Consistent marginals for the spin-½ XXZ chain with a field along z

Each site n ∈ ℤ has a spin Sₙ of length ½ (ħ = 1), and

H = Σₙ [SˣₙSˣₙ₊₁ + SʸₙSʸₙ₊₁ + 0.5 SᶻₙSᶻₙ₊₁ − 0.5 Sᶻₙ].

Bound the ground-state energy per site, e, by requiring a cluster's density matrix to look translation invariant.

Gaps and percentages come from the printed, rounded numbers.

On S₁S₂S₃, sharing each term equally among its copies gives

K = (1/2) (Sˣ₁Sˣ₂ + Sʸ₁Sʸ₂ + Sˣ₂Sˣ₃ + Sʸ₂Sʸ₃) + (1/4) (Sᶻ₁Sᶻ₂ + Sᶻ₂Sᶻ₃) − (1/6) (Sᶻ₁ + Sᶻ₂ + Sᶻ₃),

whose translates add up to H. The sectors of K begin at 0.375 for total Sᶻ = −3/2 (1 state), −0.338 for −½ (3), −(7 + 3√33)/48 ≈ −0.5049 for ½ (3) and −0.125 for 3/2 (1). So e ≥ −0.5049 (bounds are verified and rounded outwards). Averaged over translations, the true state has the same reduced density matrix (marginal) on S₁S₂ and S₂S₃, and minimizing ⟨K⟩ under that condition raises the bound to −0.4588. To see what matters, each row below requires one more operator to have the same mean on all its copies in the cluster. Each was picked for its gain and simplicity, from up to 13 tried at that step.

operator | copies' means in the previous optimal density matrix | e ≥ | part of the full gain so far
Sᶻₙ | 0.29, −0.09, 0.29 | −0.4588 | 100%

The multipliers of these conditions add terms that cancel between translates. Rounded, they give the certificate

K′ = 0.5 (Sˣ₁Sˣ₂ + Sʸ₁Sʸ₂) + 0.5 (Sˣ₂Sˣ₃ + Sʸ₂Sʸ₃) + 0.25 Sᶻ₁Sᶻ₂ + 0.25 Sᶻ₂Sᶻ₃ − 0.06 Sᶻ₁ − 0.38 Sᶻ₂ − 0.06 Sᶻ₃.

On ↑↑↓, ↑↓↑, ↓↑↑ the matrix is [[−0.19, 0.25, 0], [0.25, 0.005, 0.25], [0, 0.25, −0.19]]. The sectors of K′ begin at 0.375 for total Sᶻ = −3/2, −0.450 for −½, −0.4593 for ½ and −0.125 for 3/2. So e ≥ −0.4593. The last row's −0.4588 uses the multipliers before rounding, in a separate certificate.

On S₁…S₄, equal shares give −0.4521, and equal marginals on S₁S₂S₃ and S₂S₃S₄ give −0.42751.

operator | copies' means in the previous optimal density matrix | e ≥ | part of the full gain so far
SˣₙSˣₙ₊₁ + SʸₙSʸₙ₊₁ | −0.46, −0.19, −0.46 | −0.4343 | 72%
Sᶻₙ | 0.18, 0.03, 0.03, 0.18 | −0.4276 | 99.6%

Rounded, the multipliers of these conditions give

K″ = 0.25 (Sˣ₁Sˣ₂ + Sʸ₁Sʸ₂) + 0.5 (Sˣ₂Sˣ₃ + Sʸ₂Sʸ₃) + 0.25 (Sˣ₃Sˣ₄ + Sʸ₃Sʸ₄) + 0.17 Sᶻ₁Sᶻ₂ + 0.16 Sᶻ₂Sᶻ₃ + 0.17 Sᶻ₃Sᶻ₄ − 0.08 Sᶻ₁ − 0.17 Sᶻ₂ − 0.17 Sᶻ₃ − 0.08 Sᶻ₄.

On ↑↑↓↓, ↑↓↑↓, ↑↓↓↑, ↓↑↑↓, ↓↑↓↑, ↓↓↑↑ the matrix is [[0.045, 0.25, 0, 0, 0, 0], [0.25, −0.125, 0.125, 0.125, 0, 0], [0, 0.125, 0.045, 0, 0.125, 0], [0, 0.125, 0, −0.135, 0.125, 0], [0, 0, 0.125, 0.125, −0.125, 0.25], [0, 0, 0, 0, 0.25, 0.045]]. The lowest sectors of K″ begin at −0.244 for total Sᶻ = −1, −0.42904 for 0 and −0.423 for 1. So e ≥ −0.4291. The last row's −0.4276 uses the multipliers before rounding, and the full −0.42751 uses all the conditions, in separate certificates.

Matrix-product states of bond dimension χ give e ≤ −0.389 (χ = 2), −0.3971 (χ = 4), −0.3981 (χ = 8) and −0.3983 (χ = 16 to 32). The best product state found has −0.2917, so the correlation energy is about 0.1066. The table's three lower bounds impose no condition, equal means for the terms of H, and equal marginals. The gap from the third to −0.3983 is given relative to the correlation energy.

cluster | states | no condition | terms of H | marginals | gap | time
S₁S₂ | 4 | −0.625 | −0.625 | −0.625 | 213% | 0.03 s
S₁S₂S₃ | 8 | −0.5049 | −0.4588 | −0.4588 | 57% | 0.04 s
S₁…S₄ | 16 | −0.4521 | −0.42751 | −0.42751 | 27% | 0.05 s
S₁…S₅ | 32 | −0.457 | −0.42501 | −0.42501 | 25% | 0.06 s
S₁…S₆ | 64 | −0.433 | −0.412 | −0.412 | 13% | 0.06 s
S₁…S₇ | 128 | −0.435 | −0.411 | −0.411 | 12% | 0.2 s
S₁…S₈ | 256 | −0.429 | −0.4071 | −0.4066 | 7.8% | 3 s

Hence −0.4066 ≤ e ≤ −0.3983. The lower bound comes from the marginals on S₁…S₈, by a separate certificate that is not printed. On S₁…S₈, operators outside H close 6% of the gap left at −0.4071.

uncertified mean | optimum on 3 spins | on 8 | trial state
SˣₙSˣₙ₊₁ + SʸₙSʸₙ₊₁ | −0.336 | −0.305 | −0.300
SᶻₙSᶻₙ₊₁ | −0.094 | −0.100 | −0.102
Sᶻₙ | 0.151 | 0.104 | 0.095

The optimum has entropy 0.27 bits on S₁S₂S₃ but 0.99 on S₁S₂, a drop that no translation-invariant state can have. On S₁…S₈ the drop is 0.46 bits.

With coefficient g on O = Sᶻₙ, equal marginals within S₁…S₇ and freshly optimized trial states with χ ≤ 16 give:

g | e ≥ | e ≤ | product state | gap | ⟨O⟩ at the optimum | in the trial state
−0.25 | −0.393 | −0.380 | −0.260 | 11% | 0.070 | 0.046
−0.5 | −0.411 | −0.3983 | −0.2917 | 12% | 0.072 | 0.095
−0.75 | −0.4375 | −0.4286 | −0.3438 | 10% | 0.140 | 0.148
−1 | −0.484 | −0.473 | −0.417 | 20% | 0.214 | 0.210
−1.5 | −0.625001 | −0.624999 | −0.625000 | too little correlation energy | 0.396 | 0.500